Free energy of the spin-½ XY ferromagnet in a field on the hyperkagome lattice at T = 4

The infinite hyperkagome lattice has sites A to F in each cell (x,y,z). The bonds are A–B(1,0,0), A–C, A–D, A–F(0,0,−1), B–C, B–E, B–F(−1,0,−1), C–D, C–E, D–E(0,−1,0), D–F, E–F(0,1,0) and their translates, where a bare letter means cell 0. Each site has Pauli matrices X, Y, Z, and H is the sum of −XᵢXⱼ − YᵢYⱼ over bonds and −2 Zᵢ over sites. Bound f = −T ln tr e^(−H/T) per site.

Bounds are rounded outwards (lower ones down, upper ones up). Gaps and their scale Δ come from the printed numbers, and Δ is rounded up.

Cover the lattice with copies of a tile of N sites. The product of their Gibbs states gives Nf ≤ −T ln tr e^(−H_tile/T) + ⟨cut bonds⟩ (Gibbs–Bogoliubov). For a lower bound, put bonds related by H's symmetries in one class, and divide each coupling in the tile by the share of its class that the tiles keep. H is then the mean of that tiling's symmetric images, and as f is concave in H, Nf is at least the scaled tile's free energy.

The tile 1 = A, 2 = B, 3 = C, 4 = D, 5 = E, 6 = F has the trace e^(3.31) + e^(3.02) + e^(3) + e^(2.61) + e^(2.37) + … ≈ 192.7, and the cut bonds average zero, so f ≤ −3.5074. Scaling 1–3, 2–3, 1–4, 3–4, 2–5, 3–5, 4–6 by 12/7 makes the trace e^(4.47) + e^(4.25) + e^(3.82) + e^(3.34) + e^(3.05) + … ≈ 408.5, so f ≥ −4.0084.

These are the bounds from the most compact tiles found, with times that leave out that search.
N | bonds kept | f ≥ | f ≤ | time
6 | 7 of 12 | −4.0084 | −3.5074 | 0.03 s
12 | 16 of 24 | −3.9188 | −3.5457 | 3 s

Now order the sites by z, then y, then x, then letter. Give each a shield, a few earlier sites, and let h be its bonds to earlier sites plus its field. By strong subadditivity, f is at least the mean over sites of ⟨h⟩ − T[S(site and shield) − S(shield)]. Each term alone is at least −T ln λmax(R), where R is e^(−h/T) traced over the site.
A has the earlier neighbour F(0,0,−1), and R has eigenvalues 2.367, 2.410. Its shield then grows by E(0,−1,0), A(−1,0,0), F(−1,0,−1).
B has the earlier neighbours A(−1,0,0), F(−1,0,−1), and R has eigenvalues 2.255, 2.483, 2.570, 2.798. Its shield then grows by A, E(0,−1,0).
C has the earlier neighbours B, A, and R has eigenvalues 2.255, 2.483, 2.570, 2.798. Its shield then grows by E(0,−1,0), F(0,1,−1).
D has the earlier neighbours C, A, E(0,−1,0), and R has eigenvalues 2.367 (×2), 2.410 (×2), 2.604, 2.737, 3.213, 3.259. Its shield then grows by F(−1,0,0).
E has the earlier neighbours C, B, and R has eigenvalues 2.255, 2.483, 2.570, 2.798. Its shield then grows by F(0,1,−1), F(−1,1,−1).
F has the earlier neighbours D, E(0,−1,0), and R has eigenvalues 2.255, 2.483, 2.570, 2.798. Its shield then grows by F(−1,0,0), F(−1,−1,0).
So −(2/3) ln(2.410 × 2.798 × 2.798 × 3.259 × 2.798 × 2.798) gives f ≥ −4.12. The Markov entropy decomposition instead minimizes that mean over density matrices that agree wherever their images under H's symmetries overlap, with shields grown to k sites. Its gap to the best tiling's f ≤ −3.5457 is given relative to Δ = 0.937, the most that the best lower bound lets f lie below −T ln 2.
k | unknown averages | f ≥ | gap/Δ | time
1 | 30 | −3.7865 | 26% | 0.5 s
2 | 36 | −3.7690 | 24% | 0.5 s
3 | 157 | −3.7159 | 18% | 1 s
4 | 686 | −3.7088 | 17% | 4 s

These are some uncertified averages in the density matrices that attain those bounds, with a dash where none of them holds the sites.
average | k = 1 | k = 2 | k = 4
⟨XX⟩ on A, B(1,0,0) | 0.283 | 0.272 | 0.240
⟨Z⟩ on A | 0.362 | 0.365 | 0.374
⟨XX⟩ on A, E(0,−1,0) | 0.351 | 0.194 | 0.073
⟨XX⟩ on F(0,0,−1), E(0,−1,0) | – | 0.417 | 0.031
⟨XX⟩ on B, A | 0.475 | 0.476 | 0.074

With translations as the only lattice symmetry, k = 3 gives −3.7210. For comparison, the high-temperature series −T ln 2 − 4T⁻¹ − (4/3)T⁻² + (35/3)T⁻³ is no bound. It is set beside the bounds on f here.
T | k = 3 ≥ | tiles ≤ | series
16 | −11.344 | −11.299 | −11.343
8 | −6.046 | −5.959 | −6.043
4 | −3.716 | −3.545 | −3.674
2 | −2.951 | −2.635 | −2.261
1 | −2.830 | −2.362 | 5.640